Heat-bath dynamics of a binary source with two bits of memory

A doubly infinite stationary sequence of bits continues with a 1 after 00, 01, 10 and 11 with probabilities 1/2, 3/4, 1/2 and 2/3. At rate 1 each site is redrawn given all the others. Bound the generator's gap Δ in equilibrium.

All bounds are rounded outwards (lower ones down, upper ones up), and net rates are rounded down. The percentage width comes from the printed bounds.

Minus the generator is H = Σhᵢ, with projectors hᵢ = 1 − (conditional average over site i). In each context, with a dot for that site, the odds of 0:1 are
2:1 in 00·00 00·01 10·00 10·01
1:2 in 00·10 01·00 01·01 10·10
3:4 in 00·11 10·11 11·00 11·01
3:16 in 01·10
9:32 in 01·11 11·10
27:64 in 11·11

Path coupling gives Δ ≥ κ if a one-site difference between two copies always heals faster, by κ, than it spreads. It spreads to a neighbour at the difference of that neighbour's two flip rates. The worst contexts, one for each net rate:
context | healing rate | spreading rates at offsets −2,−1,1,2 | net
0101·1011 | 1 | 48/779, 5/21, 5/21, 288/3731 | 0.385
1101·1011 | 1 | 288/3731, 5/21, 5/21, 288/3731 | 0.369
0000·1010 | 1 | 0, 5/21, 1/3, 48/779 | 0.366
0000·1011 | 1 | 0, 5/21, 1/3, 288/3731 | 0.351
0000·0000 | 1 | 0, 1/3, 1/3, 0 | 1/3
So Δ ≥ 1/3. Taking each rate at its worst over all contexts, as Dobrushin does, leaves only 1 − 2/21 − 1/3 − 1/3 − 2/21 = 1/7.

H² is H plus anticommutators, and only nearby ones can be negative. They obey {hᵢ,hⱼ} ≥ −c(hᵢ + hⱼ), with c the largest canonical correlation below 1 between the two sites, given the rest. The leading cases at each distance, one for each nonzero value:
context | joint weights | c²
00··00 | [[2,1], [1,2]] | 3²/(3·3·3·3) = 1/9
00··10 | [[6,12], [3,16]] | 60²/(18·19·9·28) = 50/1197
00··11 | [[18,24], [9,32]] | 360²/(42·41·27·56) = 0.0498
01··10 | [[9,18], [18,64]] | 252²/(27·82·27·82) = 0.0130
01··11 | [[27,36], [54,128]] | 1512²/(63·182·81·164) = 8/533
11··11 | [[81,108], [108,256]] | 9072²/(189·364·189·364) = 0.0174
00·1·00 | [[3,6], [6,8]] | 12²/(9·14·9·14) = 4/441
00·1·10 | [[9,48], [18,64]] | 288²/(57·82·27·112) = 32/5453
00·1·11 | [[27,96], [54,128]] | 1728²/(123·182·81·224) = 0.00735
01·1·10 | [[27,144], [144,512]] | 6912²/(171·656·171·656) = 0.00380
01·1·11 | [[81,288], [432,1024]] | 41472²/(369·1456·513·1312) = 0.00476
11·1·11 | [[243,864], [864,2048]] | 248832²/(1107·2912·1107·2912) = 0.00596
So c ≤ 1/3 and 2/21 at distances 1 and 2: H² ≥ (1 − 2Σc)H gives Δ ≥ 1/7.

The transfer matrix on 00, 01, 10, 11 is [[6,6,0,0], [0,0,3,9], [6,6,0,0], [0,0,4,8]]/12. From x(x − 1)(24x² − 4x + 1) = 0 its top eigenvalue is 1, with left vector (4, 4, 4, 9) and right (1, 1, 1, 1). So P(000) = 2/21, P(001) = 2/21, P(010) = 1/21, P(011) = 1/7, P(100) = 2/21, P(101) = 2/21, P(110) = 1/7, P(111) = 2/7.

Upper bounds. A test function Σₓe^(ikx)uₓ gives Δ ≤ f/S, its Dirichlet form over its variance, per site. Below, [w] is 1 where the string w occurs and 0 elsewhere. For u = [0] at k = 0, f sums probability × rate × |change|² over one direction of each move that contributes: 0(1→0)0 1/21 × 2/3 × 1; 0(1→0)10 1/21 × 1/3 × 1; 0(1→0)11 2/21 × 3/7 × 1; 01(1→0)0 1/21 × 1/3 × 1; 01(1→0)10 2/63 × 3/19 × 1; 01(1→0)11 4/63 × 9/41 × 1; 11(1→0)0 2/21 × 3/7 × 1; 11(1→0)10 4/63 × 9/41 × 1; 11(1→0)11 8/63 × 27/91 × 1. S is the Fourier sum of the covariances at all distances. The best few distinct bounds from each length of string, with k the best multiple of π/2 or π/3 for each u:
u | mean | covariance at distance 0, 1, … | k | S | f | Δ ≤
[0] | 8/21 | 104/441, 20/441, −1/441 | 0 | 2936/9261 | 0.2157 | 0.681
[00] | 4/21 | 68/441, 26/441, 5/441 | 0 | 2708/9261 | 106/441 | 0.823
[11] | 3/7 | 12/49, 5/49, 1/147 | 0 | 156/343 | 0.3956 | 0.870
[000] | 2/21 | 38/441, 17/441, 13/882 | 0 | 1832/9261 | 88/441 | 231/229
[111] | 2/7 | 10/49, 16/147, 20/441 | 0 | 530/1029 | 0.537 | 1.05
[1111] | 4/21 | 68/441, 40/441, 64/1323, 80/3969 | 0 | 4388/9261 | 1152/2009 | 1.22
Optimizing u on 3, 4, 5, 7, 9 sites (4, 8, 16, 64, 256 parameters, 0.7 s) gives Δ ≤ 0.66918, 0.668953, 0.668940, 0.668939, 0.668939 at k = 0.

Lower bounds. Let εₘ be the least nonzero level of m consecutive terms with the worst fixed boundary. Terms more than 2 apart commute, so their products are ≥ 0, and ‖h‖ ≤ 1. Squaring the block and adding its translates, as Knabe did, then gives Δ ≥ (mεₘ − 2²)/(m − 2). Gosset and Mozgunov's weights j(m + 1 − j) on the terms give (225/196)(ε₈ − 8/15) at m = 8. A semidefinite program also finds a γ for which H² − γH splits into positive m-term pieces and positive distant products, so Δ ≥ γ.
m | largest matrix | εₘ ≥ | that boundary | Knabe | Gosset–Mozgunov | unknowns in the program | γ | seconds
3 | 8 | 0.6372 | 00…00 | none | none | 96 | 0.6674 | 0.1
4 | 16 | 0.6428 | 00…00 | none | none | 448 | 0.66878 | 0.2
5 | 32 | 0.6498 | 00…00 | none | none | 1920 | 0.668919 | 2
6 | 64 | 0.6541 | 00…00 | none | none | – | not run | 0.04
7 | 128 | 0.6565 | 00…00 | 0.1191 | 0.0131 | – | not run | 0.2
8 | 256 | 0.6580 | 00…00 | 0.210 | 0.143 | – | not run | 0.8

So 0.668919 ≤ Δ ≤ 0.668939, a width of 0.0030% of the upper bound.